Weighted clusters for the transverse-field Ising ferromagnet on the diamond lattice, h = 3

Spins 1/2 with Pauli matrices X, Y, Z sit on the infinite diamond lattice. Its 3D cell has two sites (A1, A2), and A2(1,0,0) is A2 shifted by (1,0,0) cells. Each cell's four bonds are equivalent, with J = −1: A1–A2, A1–A2(1,0,0), A1–A2(0,1,0), A1–A2(0,0,−1).
H = Σ J ZᵢZⱼ − h Σ Xᵢ counts each bond once, with h = 3. Bound the ground-state energy per site, e.

Bounds are rounded outwards (lower ones down, upper ones up), and a tiny safety margin can shift even round values. Unless stated otherwise, gaps and percentages come from the printed numbers.

Let z be the mean of ⟨ZZ⟩ over the bonds and x that of ⟨X⟩ over the sites. Then e = −2z − 3x. A site's X term anticommutes with its half of its bonds, of norm 2. Their squares add, so e ≥ −√(3² + 2²) ≥ −3.6056.

Any state bounds e from above. These repeat a unit along the given cell vectors, perhaps with commuting or disjoint gates on top, so that interval arithmetic can evaluate them on the infinite lattice.
optimized unit | repeated by | e ≤
two unentangled spins | (1,0,0) (0,1,0) (0,0,1) | −3.125 + 10⁻⁶
two spins with 4 commuting gates exp(−iθSᶻSᶻ), one a bond, in local axes | (1,0,0) (0,1,0) (0,0,1) | −3.1802
one 16-site cluster | (2,−1,0) (1,0,2) (0,2,0) | −3.1581
one 14-site cluster joined by three 4-site and one 2-site gate | (2,−1,0) (1,0,2) (0,2,1) | −3.1818

For Anderson's cluster bound, spread one cell's total couplings, −4 for z and −6 for x, over the matching terms in a cluster, to make an operator W. Averaged over its symmetry copies, ⟨W⟩ = 2e in the ground state, so e ≥ λ/2 for its lowest eigenvalue λ. The weights can be tuned, and other terms added with weights that cancel over equivalent places, since neither changes that average. These are five of 21 clusters tried with tuned weights, each the best trade-off of bound and simplicity in its size range, except III, picked as a weaker contrast:
I, A1 with its four neighbours: A1, A2, A2(1,0,0), A2(0,1,0), A2(0,0,−1)
II, a bond with its six neighbours: A1, A2, A1(−1,0,0), A1(0,−1,0), A1(0,0,1), A2(1,0,0), A2(0,1,0), A2(0,0,−1)
III, A1 with three of its four neighbours and six further sites: A1, A2(1,0,0), A2(0,1,0), A2(0,0,−1), A1(1,0,0), A1(0,1,0), A1(0,0,−1), A2(1,1,0), A2(1,0,−1), A2(0,1,−1)
IV, A1 with its four neighbours and six further sites: A1, A2, A2(1,0,0), A2(0,1,0), A2(0,0,−1), A1(−1,0,0), A1(0,−1,0), A1(0,0,1), A1(1,0,0), A1(0,1,0), A1(0,0,−1)
V, a hexagon with six of its twelve neighbours: A1, A2, A1(−1,0,0), A2(−1,1,0), A1(−1,1,0), A2(0,1,0), A1(0,0,1), A2(0,0,−1), A1(0,1,1), A2(−1,0,−1), A1(−1,1,1), A2(−1,1,−1)

The table has certified lower bounds on e, with the number of free weights in brackets. The gap is from a row's best bound to the best trial state's energy, relative to that energy's magnitude, 3.1818.
cluster | sites | bonds | equal weights | tuned weights | added pair terms | added three-site terms | gap | seconds
I | 5 | 4 | −3.4436 | −3.3002 (1) | none free | none free | 3.7% | <0.1
II | 8 | 7 | −3.4152 | −3.2599 (2) | −3.2473 (7) | −3.2473 (19) | 2.1% | 0.4
III | 10 | 12 | −3.3022 | −3.2872 (1) | −3.2625 (4) | −3.2623 (19) | 2.5% | 0.7
IV | 11 | 10 | −3.3967 | −3.2483 (7) | −3.2280 (34) | −3.2280 (162) | 1.5% | 51
V | 12 | 12 | −3.3645 | −3.2638 (2) | −3.2542 (13) | not run | 2.3% | 2
On IV, tuned weights close 69% of the gap from −3.3967, added pair terms 9.4% and added three-site terms none. The 11 sites of IV beat the 12 of V by 0.0262.

Number the sites of IV from 1 to 11. Each row's terms share its weight evenly.
for | terms | equal weight | mean in a ground state of that W | tuned weight
z | 1–2 | −0.4 | 0.514 | −1
z | 1–3, 1–4, 1–5 | −1.2 | 0.459 | −1.7
z | 2–6, 2–7, 2–8 | −1.2 | 0.420 | −1
z | 3–9, 4–10, 5–11 | −1.2 | 0.382 | −0.3
x | 1 | −6/11 | 0.669 | −2.5
x | 2 | −6/11 | 0.695 | −1.8
x | 3, 4, 5 | −18/11 | 0.828 | −1.1
x | 6, 7, 8 | −18/11 | 0.900 | −0.5
x | 9, 10, 11 | −18/11 | 0.919 | −0.1
Equal weights let x be 0.669 on site 1 but 0.919 on the equivalent site 9. Tuning gives these two terms the weights −2.5 and −0.033, and both means become 0.861 in a mixture of the tuned W's lowest states. With these rounded weights, interval Cholesky factorization proves W ≥ −6.4989, so e ≥ −3.2495. The table's −3.2483 comes from a separate certificate, with the weights tuned to seven decimals.

That optimum still tells apart operators that the lattice makes equivalent. Added terms equalize the sets (a) and (b) in turn, each the best of up to four tried, using ten of the 27 further free weights.
set | added terms | mean just before its turn | weight
(a) | Z₁Z₈, Z₁Z₆, Z₁Z₇ | 0.233 | −0.57
(a) | Z₁Z₉, Z₁Z₁₀, Z₁Z₁₁ | 0.206 | −1.05
(a) | Z₂Z₃, Z₂Z₄, Z₂Z₅ | 0.248 | 0.37
(a) | Z₃Z₄, Z₃Z₅, Z₄Z₅ | 0.305 | 0.67
(a) | Z₆Z₇, Z₆Z₈, Z₇Z₈ | 0.345 | 0.3
(a) | Z₉Z₁₀, Z₉Z₁₁, Z₁₀Z₁₁ | 0.348 | 0.28
(b) | Y₁Y₈, Y₁Y₆, Y₁Y₇ | −0.026 | −0.21
(b) | Y₁Y₉, Y₁Y₁₀, Y₁Y₁₁ | −0.029 | −0.47
(b) | Y₂Y₃, Y₂Y₄, Y₂Y₅ | −0.026 | 0.13
(b) | Y₃Y₄, Y₃Y₅, Y₄Y₅ | −0.010 | 0.29
(b) | Y₆Y₇, Y₆Y₈, Y₇Y₈ | −0.009 | 0.12
(b) | Y₉Y₁₀, Y₉Y₁₁, Y₁₀Y₁₁ | −0.008 | 0.14
The nine earlier weights are now −0.98, −2.53, −0.49, 0, −4.59, −0.85, −0.29, −0.12, −0.15. With this rounding, W ≥ −6.4580, so e ≥ −3.2290, a gain of 0.0205. With unrounded weights, the two steps bring 81% and 19% of the gain. The table's −3.2280 comes from a separate certificate, with all 34 free weights tuned to seven decimals.

The best lower bound is the table's entry for IV with added pair terms, whose certificate isn't printed. So −3.2280 ≤ e ≤ −3.1818, which is 0.0568 to 0.1030 below the unentangled state's −3.125. Quantum Monte Carlo on 1024 sites at temperature 1/10 gives an uncertified −3.1887 ± 0.0009, 85% of the way from the lower bound to the upper.
uncertified mean | optimum of cluster IV | best trial state | difference × coefficient in e
z | 0.3266 | 0.3468 | −0.0404
x | 0.8582 | 0.8294 | 0.0864
The last column adds up to 0.0460, which differs from cluster IV's gap of 0.0462 owing to rounding.

Retuning cluster IV, without added terms, at other values of h gives these bounds, beside its uncertified means:
h | e ≥ | z | x
0 | −2.0001 | 1.00 | 0.00
1 | −2.1261 | 0.94 | 0.25
2 | −2.5215 | 0.71 | 0.55
4 | −4.1612 | 0.19 | 0.95
5 | −5.1208 | 0.14 | 0.97
7 | −7.0811 | 0.09 | 0.99
Used as a trial state at another h, the original ground state has energy e + (−x)(h − 3), which can't be below that row's bound. Since e ≤ −3.1818, h = 5 gives x ≤ (−5.1208 + 3.1818)/(−2) ≤ 0.970 and h = 2 gives x ≥ (−2.5215 + 3.1818)/1 ≥ 0.660.